Bounds on the charge gap of a cuboctahedron in the Hubbard model

The 12 sites have one orbital each, and the 24 bonds are 1–2–3, 4–5, 6–7, 8–9–10, 11–12, 1–3, 1–4, 1–5, 2–6, 2–8, 3–9, 3–10, 4–6, 4–7, 5–10, 5–12, 6–8, 7–11, 7–12, 8–11, 9–11 and 10–12. The Hamiltonian is H = −t Σ hᵢⱼ + U Σ nᵢ↑nᵢ↓, where hᵢⱼ = Σσ (c†ᵢσ cⱼσ + h.c.) hops along a bond. Here t = 1 and U = 12, so energies are in units of t.

E(N) is the lowest energy of this finite lattice model with N electrons and any spin. We bound Δ = E(13) + E(11) − 2E(12).

Bounds are rounded outwards (lower ones down, upper ones up, after a tiny safety margin that can shift even round values). Differences and percentages come from the printed numbers.

The one-electron levels are −4, −2 (three times), 0 (three times) and 2 (five times), so 12 free electrons leave an open shell, with four in the three orbitals at 0.

energy | N = 11 | N = 12 | N = 13 | second difference
free electrons | −20.000 | −20.000 | −20.000 | 0.000
least interaction energy | 0 | 0 | 12 | 12
best determinant found (upper bounds) | −4.947 | −2.683 | 7.078 | 7.497
Lanczos vector (upper bounds) | −7.349 | −3.774 | 5.466 | 5.665

The Lanczos vectors have spins 1/2, 0 and 1/2. To prove Δ > 0, lower bounds on E(11) and E(13) must add up to more than 2×(−3.774) = −7.548. For each N we minimize ⟨H⟩ over moments for which ⟨A†B⟩ is a positive semidefinite matrix and ⟨A†(Σnᵢ − N)⟩ = 0, averaging over the 48 permutations of the sites that preserve H, and verify the dual solution in interval arithmetic. For N = 11 and 13 every multiplet has a member with total Sᶻ = ½, so that is fixed too. Rung 0 draws A and B from 1, cᵢσ, nᵢ, nᵢ↑nᵢ↓, cᵢ↑cᵢ↓ and the spins Sᵢ, and each later rung adds a family, all together with adjoints, spin-rotated images and i ↔ j.

rung | added | most moments | seconds | E(11) ≥ | E(12) ≥ | E(13) ≥ | Δ ≥ | Δ ≤
0 | – | 43 | 0.4 | −20.001 | −20.001 | −8.001 | −20.454 | 38.119
1 | nᵢ↓cᵢ↑ on the 12 sites | 59 | 0.4 | −9.677 | −6.827 | 1.874 | −0.255 | 11.771
2 | Sᶻᵢcⱼ↑ + S⁻ᵢcⱼ↓ on the 24 bonds | 164 | 1.1 | −8.851 | −4.917 | 3.644 | 2.341 | 7.951
3 | Sᶻᵢcₖ↑ + S⁻ᵢcₖ↓ on the 36 pairs i, k two bonds apart | 480 | 7.1 | −8.404 | −4.474 | 3.957 | 3.101 | 7.065
4 | c†c and cc on all 66 pairs (the D, Q and G conditions) | 790 | 26 | −8.260 | −4.474 | 4.068 | 3.356 | 7.065
5 | Sᶻᵢ(nⱼ↓ − ½)cⱼ↑ + S⁻ᵢ(nⱼ↑ − ½)cⱼ↓ on the 24 bonds | 1065 | 47 | −8.042 | −4.238 | 4.406 | 3.912 | 6.593
6 | nᵢcⱼ↑ on the 24 bonds | 1389 | 78 | −8.007 | −4.231 | 4.458 | 3.999 | 6.579
7 | S⁺ᵢcⱼ↓ on the 24 bonds | 1762 | 161 | −8.002 | −4.231 | 4.463 | 4.009 | 6.579

Rung 2 is the first to prove Δ > 0. By the last, 12 electrons are favoured over both 11 and 13 for every chemical potential between −3.774 + 8.002 = 4.228 and 4.463 + 3.774 = 8.237. Rung 3 shows that the determinants' 7.497 is too high. The last brackets on the three energies are 0.653, 0.457 and 1.003 wide, which makes that on Δ 2.570 wide, or 45% of the trial states' |Δ|.

Rung 7 gives these bounds when it is told less about the sector.

rung 7 with | E(11) ≥ | E(12) ≥ | E(13) ≥ | Δ ≥ | Δ ≤
no condition on Sᶻ | −8.044 | −4.231 | 4.441 | 3.945 | 6.579
only ⟨Σnᵢ⟩ = N | −8.045 | −4.232 | 4.439 | 3.942 | 6.581

These are some of the last rung's uncertified moments, with the symmetry-averaged trial states' in brackets.

moment | N = 11 | N = 12 | N = 13
⟨n₁⟩ | 0.917 (0.917) | 1.000 (1.000) | 1.083 (1.083)
Σ⟨nᵢ↑nᵢ↓⟩ | 0.313 (0.302) | 0.373 (0.314) | 1.281 (1.270)

Around other electron numbers, rung 7 gives:

N | E(N) ≥ | E(N) ≤ | Δ ≥ | trial Δ | Δ ≤
8 | −13.377 | −13.024 | – | – | –
9 | −12.027 | −11.314 | −1.167 | 0.046 | 1.472
10 | −10.418 | −9.558 | −0.913 | 0.453 | 2.173
11 | −8.002 | −7.349 | 0.049 | 1.366 | 2.672
12 | −4.231 | −3.774 | 4.009 | 5.665 | 6.579
13 | 4.463 | 5.466 | −0.976 | 0.218 | 2.224
14 | 14.187 | 14.924 | −0.486 | 1.232 | 2.706
15 | 24.899 | 25.614 | −0.793 | 0.454 | 1.884
16 | 36.248 | 36.758 | – | – | –